Raising a lower bound a few operators at a time: 10 electrons in 8 orbitals of the molecule CN=C(C)OC with its N–C3 bond stretched to 2.10 Å

The molecule C₄H₉NO (SMILES CN=C(C)OC, with its heavy atoms numbered from the left), with its N–C3 bond stretched from 1.26 to 2.10 Å. Bond lengths in Å: C3–C4 1.51. We keep 10 electrons in 8 localized RHF/6-31G orbitals, and freeze the other 38. Filled in the mean field: 1 = σ(C3–C4), 2 = sp(N), 3 = p(O), 4 = σ(N–C3), 5 = p(N). Empty: 6 = p(C3), 7 = σ*(N–C3), 8 = σ*(C3–C4).

Let a_p and b_p remove an up and a down electron from orbital p, and E_pq = a_p†a_q + b_p†b_q. Then H = Σ h_pq E_pq + ½ Σ (pq|rs) (E_pq E_rs − δ_qr E_ps) is defined by these rounded integrals, with h_pq = h_qp and (pq|rs) = (qp|rs) = (rs|pq). Any others are set to zero. That can drop small repulsion integrals, apart from their mean field, which we add to h. With that and the rounding, this H is only a model of the active space. Energies are in millihartree.
h11 = −3698, h22 = −3982, h33 = −3228, h44 = −3882, h55 = −3523, h66 = −3390, h77 = −3661, h88 = −2748, h12 = 35, h14 = −119, h17 = 55, h18 = −428, h24 = −146, h27 = −209, h28 = −40, h35 = −48, h36 = −192, h47 = −12, h48 = 34, h56 = 24, h78 = −28
(11|11) = 697, (11|22) = 199, (11|33) = 309, (11|44) = 407, (11|55) = 203, (11|66) = 472, (11|77) = 259, (11|88) = 632, (22|22) = 754, (22|33) = 187, (22|44) = 349, (22|55) = 614, (22|66) = 248, (22|77) = 613, (22|88) = 203, (33|33) = 686, (33|44) = 303, (33|55) = 181, (33|66) = 415, (33|77) = 214, (33|88) = 310, (44|44) = 613, (44|55) = 338, (44|66) = 494, (44|77) = 425, (44|88) = 417, (55|55) = 625, (55|66) = 248, (55|77) = 568, (55|88) = 204, (66|66) = 561, (66|77) = 311, (66|88) = 470, (77|77) = 651, (77|88) = 262, (88|88) = 623
(14|14) = 17, (16|16) = 30, (17|17) = 10, (18|18) = 154, (24|24) = 16, (25|25) = 103, (27|27) = 94, (36|36) = 83, (45|45) = 9, (46|46) = 61, (47|47) = 97, (48|48) = 25, (56|56) = 19, (57|57) = 29, (67|67) = 12, (68|68) = 29, (78|78) = 8
(11|14) = 27, (11|17) = 32, (11|18) = 16, (11|27) = 28, (11|28) = −11, (11|35) = 10, (11|36) = 62, (11|47) = −86, (11|48) = 37, (11|56) = 37, (22|14) = −16, (22|17) = −35, (22|18) = 29, (22|28) = 25, (22|36) = 20, (22|47) = 116, (22|48) = −17, (22|56) = −67, (33|17) = 14, (33|18) = 55, (33|27) = 18, (33|35) = −8, (33|36) = −127, (33|47) = −54, (33|48) = −13, (33|56) = 30, (33|78) = 16, (44|12) = −9, (44|14) = 11, (44|18) = 104, (44|24) = 16, (44|27) = 53, (44|35) = 10, (44|36) = 70, (44|47) = −98, (44|48) = −15, (44|56) = 24, (44|78) = 14, (55|14) = −11, (55|17) = −32, (55|18) = 27, (55|24) = 8, (55|27) = 9, (55|28) = 18, (55|36) = 22, (55|47) = 102, (55|48) = −11, (55|56) = −69, (66|14) = 20, (66|17) = 11, (66|18) = 114, (66|27) = 33, (66|35) = 10, (66|36) = 52, (66|47) = −106, (66|56) = 43, (66|78) = 13, (77|12) = −9, (77|14) = −10, (77|17) = −34, (77|18) = 48, (77|24) = 13, (77|27) = 26, (77|28) = 17, (77|36) = 33, (77|47) = 91, (77|48) = −13, (77|56) = −49, (77|78) = 8, (88|14) = 18, (88|17) = 30, (88|18) = 9, (88|27) = 29, (88|28) = −10, (88|35) = 10, (88|36) = 60, (88|47) = −92, (88|48) = 25, (88|56) = 36
(12|27) = −9, (13|16) = 10, (13|46) = 8, (13|68) = 9, (14|18) = 12, (14|36) = 8, (14|47) = −10, (14|48) = 17, (14|78) = −8, (16|38) = 8, (16|46) = 25, (16|67) = −8, (16|68) = 28, (17|47) = −15, (18|36) = 22, (18|47) = −35, (18|56) = 11, (18|78) = 17, (24|27) = 36, (25|26) = −18, (25|46) = 8, (25|57) = 8, (34|46) = 19, (34|67) = −8, (35|36) = 9, (36|47) = −20, (38|68) = 8, (45|46) = 14, (45|57) = 12, (46|67) = −25, (46|68) = 21, (47|56) = −34, (48|78) = −12

E₀ is the lowest energy of this finite-basis H for 10 electrons with total spin 0. ⟨H⟩ is linear in the moments γ_pq = ⟨E_pq⟩ and Γ(pq|rs) = ⟨E_pq E_rs⟩ − δ_qr γ_ps, the spin-free one- and two-electron reduced density matrices (RDMs). As H is real, we can take the state to be real, with γ_pq = γ_qp and Γ(pq|rs) = Γ(rs|pq) = Γ(qp|sr). Minimizing ⟨H⟩ over all values of the moments that meet a chosen set of necessary conditions is a semidefinite program, and gives a lower bound (the variational 2-RDM method, or bootstrap).

Our operators are the excitations E_pq, the triplet excitations M_pq = √6 b_p†a_q, the singlet pairs S_pq = b_q a_p + b_p a_q, the triplet pairs T_pq = √6 a_q a_p, the hole pairs S† and T†, and c_p = √2 a_p and c†. The square roots only clear fractions. Averaging a state over all directions of its spin leaves γ and Γ unchanged, so we always do so, for trial states too. Then γ and Γ determine the averages of our operators' products. Normal ordering gives
⟨E_pq†E_rs⟩ = δ_pr γ_qs + Γ(qp|rs)
⟨M_pq†M_rs⟩ = 3δ_pr γ_qs − Γ(qp|rs) − 2Γ(qs|rp)
⟨S_pq†S_rs⟩ = Γ(pr|qs) + Γ(ps|qr)
⟨T_pq†T_rs⟩ = Γ(pr|qs) − Γ(ps|qr)
For holes, add 2δ_pq w_rs + 2δ_rs w_pq − δ_ps w_rq − δ_rq w_ps to each Γ(pq|rs), where w = δ − γ.

The N-representability conditions that we impose are:
- Sum rules, two for the number of electrons and one for the total spin: Σ γ_pp = 10, Σ_r Γ(pq|rr) = 9γ_pq and Σ_r Γ(pr|rq) = −3γ_pq.
- Box bounds: 0 ≤ γ_pp ≤ 2, 0 ≤ Γ(pp|qq) ≤ 4, and any other γ is within ±1 and Γ within ±2.
- ⟨A†A⟩ ≥ 0 for each single operator A above.
- The square O†O has ⟨O†O⟩ ≥ 0 for every real combination O of the operators in a chosen basis, so that their moment matrix ⟨A†B⟩ is positive semidefinite. It has a block for each type of operator, and the constant 1 counts as type E. Complete blocks give the P (S, T), Q (S†, T†) and G (E, M) conditions.

This H is small enough to diagonalize, so we do that first. To make a trial state, we take the main kets of the exact lowest state, and optimize and round their amplitudes. This trial state, which we don't normalize, gives an upper bound. In its kets, pq creates the singlet pair a_p†b_q† + a_q†b_p†, and pp creates a_p†b_p†.
ψ = 100|11 22 33 44 55⟩ + 28|11 22 33 44 56⟩ + 22|11 22 33 47 56⟩ + 11|11 22 33 47 55⟩ − 9|11 22 33 55 77⟩ − 8|11 33 44 55 77⟩ − 8|22 33 44 55 88⟩ − 7|11 22 44 55 66⟩ + 6|11 22 33 46 57⟩ − 6|11 22 33 55 66⟩ − 5|11 22 33 44 66⟩ − 5|11 22 33 44 77⟩ − 5|17 22 33 44 56⟩ − 3|11 22 33 56 77⟩ + 3|11 22 33 66 77⟩ − 3|11 27 33 44 56⟩ − 3|17 22 33 44 55⟩ + 2|11 22 36 44 55⟩ + 2|11 22 36 47 55⟩ − 2|11 24 33 55 77⟩ + 2|14 22 33 55 66⟩ − 2|14 22 33 55 77⟩ + 2|18 22 33 47 55⟩ − 2|22 33 44 55 66⟩ − 2|22 33 44 56 88⟩ − 2|22 33 47 56 88⟩ + |11 22 33 45 68⟩ − |11 22 33 47 66⟩ − |11 22 33 55 88⟩ − |11 22 47 55 66⟩ − |11 24 33 55 66⟩ − |11 27 33 44 55⟩ + |13 22 44 55 68⟩ + |15 22 33 44 68⟩ − |16 22 33 47 58⟩ + |18 22 33 56 77⟩ + |22 33 44 56 78⟩ − |22 33 46 57 88⟩ − |22 33 47 55 88⟩ + |22 33 55 77 88⟩
Its energy is U ≈ −21254.186, and its correlation energy, counted from its first ket, is 73. The orbitals hold 1.97, 1.99, 1.99, 1.84, 1.75, 0.26, 0.17 and 0.02 electrons, each rounded separately. By the gap we mean U minus the lower bound, and by a gain or loss a rise or fall of the lower bound. We also solve with complete blocks beforehand, and use that bound and E₀ to judge our progress and decide when to stop.

We start with the operators that come nearest to annihilating ψ, those whose ⟨A†A⟩ in ψ is under 0.1 times its average over all states with this number and spin:
Block E: E12, E13, E14, E15, E16, E17, E18, E21, E23, E24, E25, E26, E27, E28, E31, E32, E34, E35, E36, E37, E38, E46, E48, E57, E58, E68, E77, E78, E88
Block M: M11, M12, M13, M14, M15, M16, M17, M18, M21, M22, M23, M24, M25, M26, M27, M28, M31, M32, M33, M34, M35, M36, M37, M38, M47, M48, M56, M58, M68, M78, M88
Block S: S18, S28, S38, S48, S57, S58, S66, S68, S77, S78, S88
Block S†: all but S45†, S46†, S47†, S48†, S56†, S57†, S58†, S66†, S67†, S68†, S77†, S78† and S88†
Block T: T18, T28, T38, T47, T48, T56, T58, T67, T68, T78
Block T†: all but T45†, T46†, T48†, T57†, T58†, T67†, T68† and T78†
Block c: c8
Block c†: c1†, c2†, c3†
The bound is then −29365.

At each step we look for single operators or small groups that would rule out the current minimizer, and shortlist them, mainly by cheap estimates that use ψ. We try each candidate by solving again, and keep the one that raises the bound most per operator. Those that we show or work through are picked afterwards: the winner, and a sample that favours large gains and violations. Choices are made before rounding, and ties or very near ties are broken arbitrarily. Gains, losses and computed bounds follow from the rounded gaps, so a very small gain or loss shows as zero. Moments, matrix entries, weights and other diagnostics are each rounded from unrounded values, so they can disagree in the last digits, or show as zero when small. Numbers are computed in floating point unless they are called proved. Proved bounds are rounded outwards, and the windows between them come from the printed numbers, as do percentages. By the minimizer we mean the optimal moments, taken near their analytic centre if they aren't unique.

The dual solution is a certificate: it writes ⟨H⟩ as the bound plus nonnegative terms, such as weighted squares. A term's slack is its value in ψ, so the slacks add up to the gap and show where the bound, or ψ, falls short. In a tight certificate, an operator's square can therefore have a large weight only if the operator nearly annihilates ψ. A certificate's split into squares isn't unique, so squares that we quote in different places can come from different splits.

Step 1. The gap is 8111. We try 31 candidates, and show 9.
Slack in each block or other part of the certificate, leaving out any that rounds to zero: box bounds 7489, single operators 571, E 13, M 11, S 5, S† 13, T 1, T† 8.
Terms with most slack, taking at most one from each block: 276(2 − Γ(47|66)) has 513; 284(2 − Γ(44|47)) has 479.
(a) The minimizer has Γ(47|55) = −2 (0.43 in ψ; coefficient 204 in ⟨H⟩, counting every term with this moment) and Γ(17|47) = 2 (0.03 in ψ; coefficient −30 in ⟨H⟩). For A = E17, B = E74, C = E55 and D = E66,
⟨A†A⟩ = γ77 + Γ(17|71) = 0.27
⟨A†B⟩ = Γ(17|47) = 2, ⟨B†B⟩ = γ44 + Γ(47|74) = 0.58
⟨A†C⟩ = Γ(17|55) = 2, ⟨B†C⟩ = Γ(47|55) = −2, ⟨C†C⟩ = γ55 + Γ(55|55) = 1.00
⟨A†D⟩ = Γ(17|66) = −2, ⟨B†D⟩ = Γ(47|66) = 2, ⟨C†D⟩ = Γ(55|66) = 2.00, ⟨D†D⟩ = γ66 + Γ(66|66) = 1.25
So O = A − B − 0.9C + 0.9D has ⟨O†O⟩ = −19, against 5.0 in ψ.
Adding E55, E66 and E74 would constrain Γ(47|66), Γ(47|55), Γ(47|77), Γ(18|66) and 14 more, whose box-bound terms have slack 513 + 340 + 185 + 178 + 1050 = 2266. They gain 2370, and separately they gain 572, 518 and 394.
(b) The minimizer has Γ(44|48) = 2 (0.00 in ψ; coefficient −30 in ⟨H⟩), γ48 = −0.75 (0.00 in ψ; coefficient 68 in ⟨H⟩), γ44 = 1.73, γ88 = 1.06, Γ(44|44) = 1.48, Γ(44|88) = 1.59 and Γ(48|84) = −0.79. For O = M44 + M48,
⟨O†O⟩ = [3γ44 − 3Γ(44|44)] + [3γ88 − 2Γ(44|88) − Γ(48|84)] + 2[3γ48 − 3Γ(44|48)] = 0.75 + 0.79 − 16.50 = −14.96, against 0.4 in ψ.
Adding M44 would constrain Γ(44|47), Γ(44|56), Γ(18|44), Γ(36|44) and 6 more, whose box-bound terms have slack 479 + 198 + 138 + 81 + 270 = 1166. It gains 896.
(c) The minimizer has Γ(27|55) = 2 (−0.04 in ψ; coefficient 18 in ⟨H⟩) and Γ(22|55) = 0.02 (3.49 in ψ). For A = T25† and B = T57†,
⟨A†A⟩ = 6 − 3γ22 − 3γ55 + Γ(22|55) − Γ(25|52) = 0.01
⟨A†B⟩ = 3γ27 + Γ(25|57) − Γ(27|55) = −4.93, ⟨B†B⟩ = 6 − 3γ55 − 3γ77 + Γ(55|77) − Γ(57|75) = 0
So O = A + B has ⟨O†O⟩ = −10, against 0.5 in ψ.
Adding T57† would constrain Γ(27|55) and Γ(17|55), whose box-bound terms have slack 75 + 47 = 122. It gains 181.
Gains from other candidates: E55 → 572; M55 → 700; M66 → 716; M77 → 580; M87 → 319; S47† → 890.
We keep M44, which flips the spin in σ(N–C3).

In tables, O combines the new operators, and perhaps some already in the basis, so that its square has a negative average at the minimizer.

Step 2. The gap is 7215. We try 31 candidates, and show 10.
The off-diagonal moments that lower the minimizer's energy most, relative to ψ, are Γ(47|55) = −2 (0.43 in ψ; coefficient 204 in ⟨H⟩), Γ(18|66) = −2 (0.00 in ψ; coefficient 228 in ⟨H⟩), Γ(18|44) = −2 (0.00 in ψ; coefficient 208 in ⟨H⟩) and Γ(47|66) = 2 (0.14 in ψ; coefficient −212 in ⟨H⟩).
The minimizer has Γ(18|66) = −2 (0.00 in ψ; coefficient 228 in ⟨H⟩) and Γ(48|66) = −2 (0.00 in ψ; coefficient 0 in ⟨H⟩). For A = S68, B = S16 and C = S46,
⟨A†A⟩ = Γ(66|88) + Γ(68|86) = 0.52
⟨A†B⟩ = Γ(16|68) + Γ(18|66) = −4, ⟨B†B⟩ = Γ(11|66) + Γ(16|61) = 0.38
⟨A†C⟩ = Γ(46|68) + Γ(48|66) = −4, ⟨B†C⟩ = Γ(14|66) + Γ(16|64) = −2.71, ⟨C†C⟩ = Γ(44|66) + Γ(46|64) = 0.70
So O = A + 0.9B + 0.9C has ⟨O†O⟩ = −17, against 0.3 in ψ.
Adding S16 and S46 would constrain Γ(18|66), Γ(47|65), Γ(16|68), Γ(46|68) and 3 more, whose box-bound terms have slack 212 + 135 + 111 + 53 + 96 = 607. They gain 413, and separately they gain 231 and 107.
Other candidates:
add | O | ⟨O†O⟩ | in ψ | gain
E55 | E55 − 0.8 E14 − 0.8 E17 | −5.3 | 3.4 | 534
E55, E66 | E55 − 0.9 E14 − 0.9 E17 − 0.9 E66 | −14 | 3.2 | 1090
E55, E66, E74 | E36 − E74 − 0.9 E55 + 0.8 E66 | −18 | 4.7 | 2182
M55 | M55 + 0.9 M56 + 0.7 M48 | −18 | 0.6 | 577
M61 | M38 − 0.9 M61 | −9.1 | 4.1 | 353
M66 | M66 − 0.8 M36 − 0.7 M48 | −15 | 0.7 | 854
M87 | M87 + 0.7 M48 − 0.6 M18 | −12 | 0.6 | 261
S56† | S55† − S56† | −9.4 | 0.37 | 694
T57† | T25† + T57† | −11 | 0.5 | 241
We keep M66, which flips the spin in p(C3). The new certificate has M66 in the square of M66 + 0.69 M44 − 0.65 M56 − 0.25 M18 + …, with weight 57, and its cross terms with M66 supply all of the coefficient 56 of Γ(16|68) in ⟨H⟩.

Step 3. The gap is 6361. We try 31 candidates, and show 11.
(a) The minimizer has Γ(47|55) = −2 (0.43 in ψ; coefficient 204 in ⟨H⟩) and Γ(36|47) = 2 (0.06 in ψ; coefficient −40 in ⟨H⟩). For A = E36, B = E74, C = E55 and D = E81,
⟨A†A⟩ = γ66 + Γ(36|63) = 0.09
⟨A†B⟩ = Γ(36|47) = 2, ⟨B†B⟩ = γ44 + Γ(47|74) = 0
⟨A†C⟩ = Γ(36|55) = 2, ⟨B†C⟩ = Γ(47|55) = −2, ⟨C†C⟩ = γ55 + Γ(55|55) = 1.00
⟨A†D⟩ = Γ(18|36) = −2, ⟨B†D⟩ = Γ(18|74) = 2, ⟨C†D⟩ = Γ(18|55) = 2, ⟨D†D⟩ = γ11 + Γ(18|81) = 0.87
So O = A − B − 0.9C + 0.9D has ⟨O†O⟩ = −20, against 6.7 in ψ.
Adding E55, E74 and E81 would constrain Γ(18|18), Γ(18|55), Γ(18|47), Γ(18|74) and 11 more, whose box-bound terms have slack 284 + 135 + 135 + 125 + 674 = 1353. They gain 1720, and separately they gain 497, 388 and 373.
(b) The minimizer has Γ(14|18) = −2 (−0.01 in ψ; coefficient 24 in ⟨H⟩) and Γ(16|38) = −2 (−0.01 in ψ; coefficient 16 in ⟨H⟩). For A = M81, B = M36 and C = M14,
⟨A†A⟩ = 3γ11 − 2Γ(11|88) − Γ(18|81) = 2.46
⟨A†B⟩ = −2Γ(16|38) − Γ(18|36) = 6, ⟨B†B⟩ = 3γ66 − 2Γ(33|66) − Γ(36|63) = 0.28
⟨A†C⟩ = −3Γ(14|18) = 6, ⟨B†C⟩ = −2Γ(13|64) − Γ(14|63) = 0.03, ⟨C†C⟩ = 3γ44 − 2Γ(11|44) − Γ(14|41) = 1.70
So O = A − 0.8B − 0.7C has ⟨O†O⟩ = −14, against 5.9 in ψ.
Adding M81 would constrain Γ(18|18), Γ(18|66), Γ(18|44), Γ(18|47) and 5 more, whose box-bound terms have slack 284 + 156 + 138 + 135 + 279 = 992. It gains 377.
Gains from other candidates: E47 → 311; E47, E55 and E74 → 1541; E55 → 497; M72 → 303; S11 → 404; S56† → 523; S66† → 540; S77† → 516; T45†, T57† and T67† → 1226.
We keep E55, E74 and E81.

Step 4. The gap is 4641. We try 30 candidates, and show 10.
Terms with most slack: 262(2 − Γ(47|66)) has 488; the square of E74 − 0.86 E88 + 0.6 E55 − 0.45 E14 + … with weight 114 has 459; the square of M62 with weight 53 has 277.
(a) The minimizer has γ48 = 1 (0.00 in ψ; coefficient 68 in ⟨H⟩), γ28 = 0.80 (0.00 in ψ; coefficient −80 in ⟨H⟩), Γ(48|84) = −0.68 (−0.01 in ψ; coefficient 25 in ⟨H⟩), γ88 = 0.73, Γ(28|82) = −0.59 and Γ(28|84) = −0.04. For O = E48 + 0.7 E28 − 0.9,
⟨O†O⟩ = [γ88 + Γ(48|84)] + 0.49[γ88 + Γ(28|82)] + 0.81 + 1.4Γ(28|84) − 1.8γ48 − 1.26γ28 = 0.05 + 0.07 + 0.81 − 0.06 − 1.80 − 1.01 = −1.94, against 0.82 in ψ.
Adding the constant gains 1214.
(b) The minimizer has Γ(22|48) = 1.96 (0.00 in ψ; coefficient −34 in ⟨H⟩), Γ(22|22) = 0.12 (1.98 in ψ) and γ22 = 1.06. For O = E48 − 0.8 E22,
⟨O†O⟩ = [γ88 + Γ(48|84)] + 0.64[γ22 + Γ(22|22)] − 1.6Γ(22|48) = 0.05 + 0.76 − 3.14 = −2.33, against 2.6 in ψ.
Adding E22 gains 384.
Gains from other candidates: E11 → 1106; E47 → 310; E47, E56 and E65 → 976; E56 and E65 → 637; M72 → 315; M84 → 133; M86 → 119; S66† → 530.
We keep the constant.

Step 5. The gap is 3427. We try 30 candidates, and show 8.
Terms with most slack: the square of E74 + 0.78 E55 + 0.69 E77 − 2.27 + … with weight 214 has 508; 112(2 + Γ(57|76)) has 222.
Off the diagonal, the energy is lowered most by Γ(18|66) = −2 (0.00 in ψ; coefficient 228 in ⟨H⟩), Γ(47|66) = 2 (0.14 in ψ; coefficient −212 in ⟨H⟩) and Γ(55|56) = 2 (0.47 in ψ; coefficient −138 in ⟨H⟩).
add | O | ⟨O†O⟩ | in ψ | gain
E56 | E56 + 0.9 E18 + 0.7 E81 | −5.2 | 1.3 | 626
M63 | M35 − 0.8 M63 | −8.1 | 3.5 | 218
M72 | M24 − 0.9 M72 | −6.6 | 4.5 | 242
M86 | M38 − 0.8 M86 | −7.5 | 0.49 | 86
S22 | S77 + 0.9 S22 | −6.4 | 2.9 | 160
S44 | S44 + 0.9 S88 + 0.8 S66 | −11 | 3.1 | 267
S47† | S22† + S47† | −7.8 | 0.32 | 238
S66† | S33† + S66† | −8.0 | 2.6 | 522
We keep E56, which moves an electron from p(C3) to p(N).

Step 6. The gap is 2801. We try 30 candidates, and show 10.
Slack by part: box bounds 1945, single operators 251, E 533, M 44, S 1, S† 15, T† 12.
(a) The minimizer has Γ(36|74) = 2 (0.00 in ψ; coefficient −40 in ⟨H⟩), γ66 = 1.17, γ77 = 0.68, Γ(36|63) = −1.15 and Γ(47|74) = −0.38. For O = E36 − 0.9 E47,
⟨O†O⟩ = [γ66 + Γ(36|63)] + 0.81[γ77 + Γ(47|74)] − 1.8Γ(36|74) = 0.02 + 0.24 − 3.60 = −3.34, against 0.23 in ψ.
Adding E47 would constrain Γ(47|47), Γ(47|65) and Γ(36|74), whose box-bound terms have slack 179 + 135 + 64 = 378. It gains 688.
(b) The minimizer has Γ(36|36) = −2 (−0.10 in ψ; coefficient 83 in ⟨H⟩), γ33 = 1.97, Γ(33|33) = 1.95 and Γ(66|66) = 0.35. For O = S33† + S66†,
⟨O†O⟩ = [4 − 4γ33 + 2Γ(33|33)] + [4 − 4γ66 + 2Γ(66|66)] + 4Γ(36|36) = 0.02 + 0.02 − 8.00 = −7.96, against 2.6 in ψ.
Adding S66† would constrain Γ(36|36), Γ(46|46), Γ(16|46), Γ(16|16) and 2 more, whose box-bound terms have slack 157 + 117 + 99 + 59 + 69 = 501. It gains 522.
Gains from other candidates: E64 → 219; E72 → 239; M63 → 219; M72 → 246; M84 → 99; M87 → 53; S14 → 86; S22 → 144.
We keep E47, which moves an electron from σ*(N–C3) to σ(N–C3). The new certificate has E47 in the square of E47 + 0.77 E55 + 0.38 E74 − 1.98 + …, with weight 127, and its cross terms with E47 supply all of the coefficient 97 of Γ(47|47) in ⟨H⟩.

Step 7. The gap is 2113. We try 31 candidates, and show 9.
Terms with most slack: 94(2 + Γ(27|27)) has 177; the square of S66† with weight 54 has 163; 83(2 + Γ(36|36)) has 157.
(a) The minimizer has Γ(27|27) = −2 (−0.11 in ψ; coefficient 94 in ⟨H⟩), Γ(22|22) = 0 (1.98 in ψ) and Γ(77|77) = 0.56. For O = S22 + 0.9 S77,
⟨O†O⟩ = 2Γ(22|22) + 1.62Γ(77|77) + 3.6Γ(27|27) = 0.00 + 0.91 − 7.20 = −6.29, against 3.6 in ψ.
Adding S22 would constrain Γ(27|27), whose box-bound term has slack 177. It gains 175.
(b) The minimizer has Γ(36|36) = −2 (−0.10 in ψ; coefficient 83 in ⟨H⟩) and γ66 = 1.06 (0.26 in ψ). For A = S33† and B = S66†,
⟨A†A⟩ = 4 − 4γ33 + 2Γ(33|33) = 0.00
⟨A†B⟩ = 2Γ(36|36) = −4, ⟨B†B⟩ = 4 − 4γ66 + 2Γ(66|66) = 0
So O = A + B has ⟨O†O⟩ = −8.0, against 2.6 in ψ.
Adding S66† would constrain Γ(36|36), Γ(46|46), Γ(16|46), Γ(16|16) and 2 more, whose box-bound terms have slack 157 + 117 + 99 + 59 + 69 = 501. It gains 518.
Gains from other candidates: E72 → 249; M42 → 162; M46, M61 and M67 → 337; M63 → 214; M72 → 258; M86 → 43; S47 → 140.
We keep S66†, which puts a singlet pair into p(C3). The new certificate has S66† in the square of S66† + 0.36 S33† + 0.32 S18† + 0.26 S44† + …, with weight 58, and its cross terms with S66† supply all of the coefficient 83 of Γ(36|36) in ⟨H⟩.

Step 8. The gap is 1595. We try 30 candidates, and show 14.
(a) The minimizer has Γ(18|22) = 0.81 (0.01 in ψ; coefficient 58 in ⟨H⟩) and Γ(22|22) = 0 (1.98 in ψ). For A = E22, B = E18, C = E56 and D = E81,
⟨A†A⟩ = γ22 + Γ(22|22) = 0.97
⟨A†B⟩ = Γ(18|22) = 0.81, ⟨B†B⟩ = γ88 + Γ(18|81) = 0.40
⟨A†C⟩ = Γ(22|56) = 1.53, ⟨B†C⟩ = Γ(18|65) = 0.03, ⟨C†C⟩ = γ66 + Γ(56|65) = 1.06
⟨A†D⟩ = Γ(18|22) = 0.81, ⟨B†D⟩ = Γ(18|18) = −0.75, ⟨C†D⟩ = Γ(18|56) = −0.20, ⟨D†D⟩ = γ11 + Γ(18|81) = 1.60
So O = A − 0.8B − 0.7C − 0.5D has ⟨O†O⟩ = −2.8, against 3.3 in ψ.
Adding E22 gains 404.
(b) The minimizer has Γ(45|46) = −2 (0.03 in ψ; coefficient 28 in ⟨H⟩), γ44 = 1.38, γ66 = 1.06, Γ(45|54) = −0.62 and Γ(46|64) = −0.63. For O = E46 + 0.9 E54,
⟨O†O⟩ = [γ66 + Γ(46|64)] + 0.81[γ44 + Γ(45|54)] + 1.8Γ(45|46) = 0.43 + 0.62 − 3.60 = −2.55, against 0.27 in ψ.
Adding E54 would constrain Γ(45|46), whose box-bound term has slack 57. It gains 82.
(c) The minimizer has Γ(24|27) = −2 (0.01 in ψ; coefficient 72 in ⟨H⟩), γ22 = 0.97, Γ(24|42) = −0.31 and Γ(27|72) = −0.21. For O = E72 + 0.9 E24,
⟨O†O⟩ = [γ22 + Γ(27|72)] + 0.81[γ44 + Γ(24|42)] + 1.8Γ(24|27) = 0.76 + 0.87 − 3.60 = −1.97, against 1.9 in ψ.
Adding E72 would constrain Γ(27|27) and Γ(24|27), whose box-bound terms have slack 177 + 145 = 322. It gains 251.
Gains from other candidates: E45, E54 and E75 → 205; E67 → 81; M52 → 67; M64 and M76 → 143; M72 → 259; M84 → 103; S22 → 176; S47† → 312; S56† → 228; S68† → 62; S77† → 278.
We keep E22, which counts the electrons in sp(N). The new certificate has E22 in the square of E55 + 0.96 E22 − 0.3 E56 − 3.97 + …, with weight 223, and its cross terms with E22 supply −130 of the coefficient −134 of Γ(22|56) in ⟨H⟩.

Step 9. The gap is 1191. We try 29 candidates, and show 8.
Slack by part: box bounds 955, single operators 6, E 137, M 22, S 3, S† 60, T 1, T† 7.
Terms with most slack: 94(2 + Γ(27|27)) has 177; 72(2 + Γ(24|27)) has 145.
(a) The minimizer has Γ(45|75) = −2 (0.01 in ψ; coefficient 24 in ⟨H⟩) and Γ(57|57) = −2 (−0.07 in ψ; coefficient 29 in ⟨H⟩). For A = E57, B = E75, C = E45 and D = E54,
⟨A†A⟩ = γ77 + Γ(57|75) = 0.02
⟨A†B⟩ = Γ(57|57) = −2, ⟨B†B⟩ = γ55 + Γ(57|75) = 0.48
⟨A†C⟩ = Γ(45|75) = −2, ⟨B†C⟩ = Γ(45|57) = −1.51, ⟨C†C⟩ = γ55 + Γ(45|54) = 0.77
⟨A†D⟩ = γ47 + Γ(45|57) = −1.01, ⟨B†D⟩ = Γ(45|75) = −2, ⟨C†D⟩ = Γ(45|45) = 0.02, ⟨D†D⟩ = γ44 + Γ(45|54) = 1.26
So O = A + B + 0.7C + 0.6D has ⟨O†O⟩ = −11, against 1.4 in ψ.
Adding E45, E54 and E75 would constrain Γ(45|46), Γ(57|57) and Γ(45|75), whose box-bound terms have slack 57 + 56 + 48 = 161. They gain 215, and separately they gain 44, 94 and 55.
(b) The minimizer has Γ(24|27) = −2 (0.01 in ψ; coefficient 72 in ⟨H⟩), γ22 = 1.95, γ44 = 1.53, γ77 = 0.58, Γ(22|22) = 1.91, Γ(44|77) = 0.24 and Γ(47|74) = −0.10. For O = S22† + S47†,
⟨O†O⟩ = [4 − 4γ22 + 2Γ(22|22)] + [2 − γ44 − γ77 + Γ(44|77) + Γ(47|74)] + 4Γ(24|27) = 0.02 + 0.03 − 8.00 = −7.95, against 0.32 in ψ.
Adding S47† would constrain Γ(24|27), Γ(46|76) and Γ(45|75), whose box-bound terms have slack 145 + 100 + 48 = 293. It gains 308.
(c) The minimizer has Γ(48|78) = 2 (0.00 in ψ; coefficient −24 in ⟨H⟩), γ88 = 0.24, Γ(44|88) = 0.45, Γ(48|84) = −0.22, Γ(77|88) = 0.24 and Γ(78|87) = 0.21. For O = M78 + 0.7 M84,
⟨O†O⟩ = [3γ88 − 2Γ(77|88) − Γ(78|87)] + 0.49[3γ44 − 2Γ(44|88) − Γ(48|84)] − 4.2Γ(48|78) = 0.03 + 1.92 − 8.40 = −6.45, against 2.7 in ψ.
Adding M84 would constrain Γ(48|48) and Γ(48|78), whose box-bound terms have slack 50 + 48 = 98. It gains 107.
Gains from other candidates: E72 → 305; M46, M54 and M75 → 113; M72 → 303; S47 → 147; S56† → 192.
We keep S47†, which puts a singlet pair into σ(N–C3) and σ*(N–C3).

Step 10. The gap is 883. We try 28 candidates, and show 13.
Slack by part: box bounds 662, single operators 2, E 124, M 21, S 3, S† 65, T† 6.
(a) The minimizer has Γ(48|48) = −2 (−0.01 in ψ; coefficient 25 in ⟨H⟩), γ44 = 1.59, γ88 = 0.22, Γ(44|88) = 0.41 and Γ(48|84) = −0.20. For O = M48 − 0.7 M84,
⟨O†O⟩ = [3γ88 − 2Γ(44|88) − Γ(48|84)] + 0.49[3γ44 − 2Γ(44|88) − Γ(48|84)] + 4.2Γ(48|48) = 0.04 + 2.03 − 8.40 = −6.33, against 2.6 in ψ.
Adding M84 would constrain Γ(48|48) and Γ(48|78), whose box-bound terms have slack 50 + 48 = 98. It gains 104.
(b) The minimizer has Γ(17|17) = −2 (0.00 in ψ; coefficient 10 in ⟨H⟩), Γ(27|27) = −2 (−0.11 in ψ; coefficient 94 in ⟨H⟩), γ11 = 1.76, γ22 = 1.96, γ77 = 0.51, Γ(11|11) = 1.52, Γ(12|12) = 0.00, Γ(22|22) = 1.94 and Γ(77|77) = 0.03. For O = S77† + 0.8 S11† + 0.8 S22†,
⟨O†O⟩ = [4 − 4γ77 + 2Γ(77|77)] + 0.64[4 − 4γ11 + 2Γ(11|11)] + 0.64[4 − 4γ22 + 2Γ(22|22)] + 3.2Γ(17|17) + 3.2Γ(27|27) + 2.56Γ(12|12) = 2.02 + 0.00 + 0.03 − 6.40 − 6.40 + 0.00 = −10.75, against 3.0 in ψ.
Adding S77† would constrain Γ(27|27), Γ(57|57) and Γ(17|17), whose box-bound terms have slack 177 + 56 + 20 = 253. It gains 274.
Gains from other candidates: E63 → 65; E72 → 169; M52 → 66; M62 → 64; M63 → 63; M72 → 169; M86 → 46; S22 → 128; S44 → 45; S47 → 47; S56† → 190.
We keep S77†, which puts a singlet pair into σ*(N–C3).

Step 11. The gap is 609. We try 29 candidates, and show 6.
Off the diagonal, the energy is lowered most by Γ(18|66) = −2 (0.00 in ψ; coefficient 228 in ⟨H⟩), Γ(11|56) = −0.98 (0.88 in ψ; coefficient 74 in ⟨H⟩), Γ(33|56) = −0.88 (0.89 in ψ; coefficient 60 in ⟨H⟩) and Γ(44|56) = −1.21 (0.83 in ψ; coefficient 48 in ⟨H⟩).
add | O | ⟨O†O⟩ | in ψ | gain
E87 | E48 − 0.9 E87 | −3.1 | 0.15 | 53
M52 | M26 + 0.8 M52 | −7.9 | 0.47 | 67
M84 | M48 − 0.7 M84 | −6.2 | 2.6 | 103
M87 | M48 + 0.9 M87 | −10 | 0.4 | 50
S56† | S56† − 0.8 S22† + 0.8 S24† | −11 | 0.5 | 194
S88† | S36† + S88† − 0.9 S47† | −12 | 4.2 | 158
We keep S56†, which puts a singlet pair into p(N) and p(C3). To see why S56† and S66† go together, note that S56†|11 22 33 44 56⟩ = −S66†|11 22 33 44 55⟩. These kets have amplitudes 28 and 100 in ψ, so they cancel in S56† + 0.28 S66†. Its square averages to 0.17 in ψ, against 0.46 for S56† alone. The new certificate has S56† in the square of S22† − 0.78 S44† − 0.6 S56† − 0.15 S66† + …, with weight 15, and its cross terms with S56† supply all of the coefficient −36 of Γ(25|26) in ⟨H⟩.

Step 12. The gap is 415. We try 28 candidates, and show 9.
(a) The minimizer has Γ(48|48) = −2 (−0.01 in ψ; coefficient 25 in ⟨H⟩), γ44 = 1.59, γ88 = 0.23, Γ(44|88) = 0.43 and Γ(48|84) = −0.21. For O = M48 − 0.7 M84,
⟨O†O⟩ = [3γ88 − 2Γ(44|88) − Γ(48|84)] + 0.49[3γ44 − 2Γ(44|88) − Γ(48|84)] + 4.2Γ(48|48) = 0.04 + 2.02 − 8.40 = −6.34, against 2.6 in ψ.
Adding M84 would constrain Γ(48|48) and Γ(48|78), whose box-bound terms have slack 50 + 48 = 98. It gains 104.
(b) For O = E48 + 0.7 E84,
⟨O†O⟩ = [γ88 + Γ(48|84)] + 0.49[γ44 + Γ(48|84)] + 1.4Γ(48|48) = 0.02 + 0.68 − 2.80 = −2.10, against 0.88 in ψ.
Adding E84 would constrain Γ(48|48) and Γ(48|78), whose box-bound terms have slack 50 + 48 = 98. It gains 105.
(c) The minimizer has Γ(18|66) = −2 (0.00 in ψ; coefficient 228 in ⟨H⟩), γ66 = 0.92, Γ(18|81) = 0.00 and Γ(66|66) = 0.01. For O = E18 + 0.8 E66,
⟨O†O⟩ = [γ88 + Γ(18|81)] + 0.64[γ66 + Γ(66|66)] + 1.6Γ(18|66) = 0.23 + 0.60 − 3.20 = −2.37, against 0.19 in ψ.
Adding E66 would constrain Γ(18|66), whose box-bound term has slack 18. It gains 36.
Gains from other candidates: E44 → 49; E83 → 51; M86 → 47; M87 → 51; S47 → 48; S88† → 158.
We keep S88†, which puts a singlet pair into σ*(C3–C4).

Step 13. The gap is 256.5. We try 25 candidates, and show 8.
Terms with most slack: the square of E55 + 0.82 E22 + 0.75 E77 − 3.7 + … with weight 170 has 44; the square of S47† − 0.87 S66† − 0.82 S11† − 0.81 S14† + … with weight 18 has 44; 16(2 + Γ(14|36)) has 32.
add | O | ⟨O†O⟩ | in ψ | gain
E41 | E36 + 0.9 E41 | −3.3 | 0.14 | 56.2
E63 | E14 + 0.8 E63 | −2.4 | 1.1 | 33.2
M43 | M16 − 0.9 M43 | −6.0 | 0.40 | 12.8
M61 | M34 − 0.7 M61 | −4.1 | 2.6 | 64.5
M63 | M18 − 0.7 M63 | −4.2 | 2.5 | 31.4
S13 | S68 + 0.7 S13 | −2.3 | 0.93 | 29.8
S68† | S13† + 0.8 S68† | −3.0 | 1.1 | 58.0
T14 | T48 + 0.5 T14 | −1.6 | 1.4 | 11.3
We keep M61, which moves an electron from σ(C3–C4) to p(C3) and flips its spin.

Steps 14 to 27, showing only what we keep:
step | gap | add | O | ⟨O†O⟩ | in ψ | gain
14 | 192.0 | E65 | E47 − 0.6 E65 − 0.3 E22 | −0.57 | 0.65 | 35.6
15 | 156.4 | E41 | E36 + 0.9 E41 | −1.7 | 0.14 | 28.0
16 | 128.4 | E44 | E18 − 0.6 E22 + 0.6 E44 + 0.6 E77 + 0.2 E81 | −0.12 | 0.073 | 17.9
17 | 110.5 | S45†, S57† | S45† + S57† | −0.89 | 0.035 | 19.0
18 | 91.5 | E11 | E11 + E88 − 0.9 E55 + 0.6 E56 − 0.4 E22 − 0.2 E74 | −0.11 | 0.087 | 8.4
19 | 83.1 | S47 | S47 − 0.9 S66 − 0.9 S88 | −1.4 | 0.38 | 7.5
20 | 75.6 | M81 | M36 + 0.7 M18 − 0.3 M81 | −0.39 | 0.36 | 6.6
21 | 69.0 | E63 | E18 + 0.7 E36 + 0.2 E63 − 0.2 E74 + 0.2 E81 | −0.069 | 0.11 | 8.6
22 | 60.4 | S44 | S66 − 0.9 S47 + 0.3 S44 | −0.33 | 0.16 | 5.8
23 | 54.6 | S46† | S46† + 0.8 S34† | −0.084 | 0.044 | 3.2
24 | 51.4 | E72 | E27 + 0.3 E44 − 0.3 E55 + 0.1 E72 | −0.013 | 0.010 | 2.0
25 | 49.4 | E33 | (no short one found with round coefficients and a sizeable violation) | – | – | 1.8
26 | 47.6 | E87 | E18 + 0.4 E87 + 0.1 E81 | −0.030 | 0.031 | 2.8
27 | 44.8 | S58† | S45† + S57† − 0.5 S58† | −0.088 | 0.084 | 1.7

With 30 operators added, the bound is −21297.3 and the gap is 43.1. We stop here to keep the program small.

Gains from completing one block: E → 11.7; M → 10.9; S → 6.1; S† → 2.3; T → 0.9; T† → 2.3.
Completing every block, which gives all of P, Q and G, would leave a gap of 21.33. Adding the T1 and T2 conditions as well, ⟨O†O + OO†⟩ ≥ 0 for every cubic O, would leave 4.74.

Call an orbital full if it holds over 1.5 electrons in ψ, empty if under 0.5, and otherwise half-full. This is what the bound loses when a whole class of operators is taken out of the basis, leaving aside the constant and any linear operators:
block | takes electrons from | puts them into | operators | loss
E | full | full | 18 | 1872
E | empty | full | 15 | 1046
E | full | empty | 5 | 403
E | empty | empty | 5 | 776
M | full | full | 16 | 2.8
M | empty | full | 13 | 45.5
M | full | empty | 2 | 33.5
M | empty | empty | 4 | 11.3
S | empty, full | – | 7 | 11.6
S | full, full | – | 1 | 5.2
S | empty, empty | – | 5 | 41.0
S† | – | full, full | 15 | 723
S† | – | empty, full | 14 | 330
S† | – | empty, empty | 3 | 288
T | empty, full | – | 7 | 0.0
T | empty, empty | – | 3 | 0.0
T† | – | full, full | 9 | 32.5
T† | – | empty, full | 11 | 33.9

A cheaper search takes the candidate with the highest score per operator at each step, without trying the others. Let −v be the lowest eigenvalue that the candidate's block would have at the minimizer, and s the average in ψ of that eigenvector's square. To offset the factors √6, we divide the violations in blocks M, T and T† by 3 before comparing them. From the same start, each score picks up to 13 operators, and stops sooner if it finds no candidate that fits. These are its picks, and the gap after each:
By the violation v: S66† → 7570; S56† → 6832; S77† → 6286; S47† → 5139; S88† → 4546; S48† → 4302; S68† → 4033; S46† → 3602; E55 → 3062; S67 → 2937; S45 → 2672; E74 → 2179; E66 → 1713.
By the relative violation v/(v + s): S46† → 7834; S45† → 7722; S57† → 7342; S48† → 7033; S47† → 6281; E66 → 5733; S47 → 5413; S17 → 5304; S56† → 4680; S67 → 4574; T46† → 4520; E54 → 4326; S46 → 4290.
By their product v²/(v + s): S56† → 7410; S66† → 6832; S47† → 5843; S77† → 5139; S48† → 4870; S88† → 4302; S46† → 3960; S68† → 3602; S45† → 3507; S57† → 2990; S67† → 2886; E66 → 2531; E55 → 2170.
The search above left 415 after 13 operators.

The sum-of-squares certificate for the conditions that we chose, rounded to rational numbers and verified in exact arithmetic, proves E₀ ≥ −21297.4. These are some of its main squares:
weight | operator | slack
296 | E18 − 0.19 E55 − 0.18 E22 + 1.02 + … | 2.2
234 | E77 + 0.92 E22 + 0.87 E55 − 4.11 + … | 6.8
174 | E11 + 0.98 E88 + 0.28 E41 − 1.77 + … | 1.5
133 | S22† − 0.2 S27† + 0.19 S55† + 0.15 S77† + … | 0.7
81 | M18 + 0.33 M11 + 0.32 M88 + 0.26 M36 + … | 1.7
51 | S44† + 0.44 S24† + 0.19 S77† + 0.19 S28† + … | 2.4
Since E18 takes an electron from the nearly empty σ*(C3–C4), it nearly annihilates ψ, and its square averages to only 0.016 there.
Note that S22†|11 33 44 55 77⟩ = S77†|11 22 33 44 55⟩. These kets have amplitudes −8 and 100 in ψ, so they cancel in S22† + 0.08 S77†. Its square averages to 0.0033 in ψ, against 0.018 for S22† alone.
Since M18 takes an electron from the nearly empty σ*(C3–C4), it nearly annihilates ψ, and its square averages to only 0.040 there.

With the trial state, we have proved −21297.4 ≤ E₀ ≤ −21254.1, a window of 43.3, or 59% of ψ's correlation energy. Our earlier diagonalization gave E₀ ≈ −21257.6, so the lower bound is off by 39.8 and the upper by 3.5.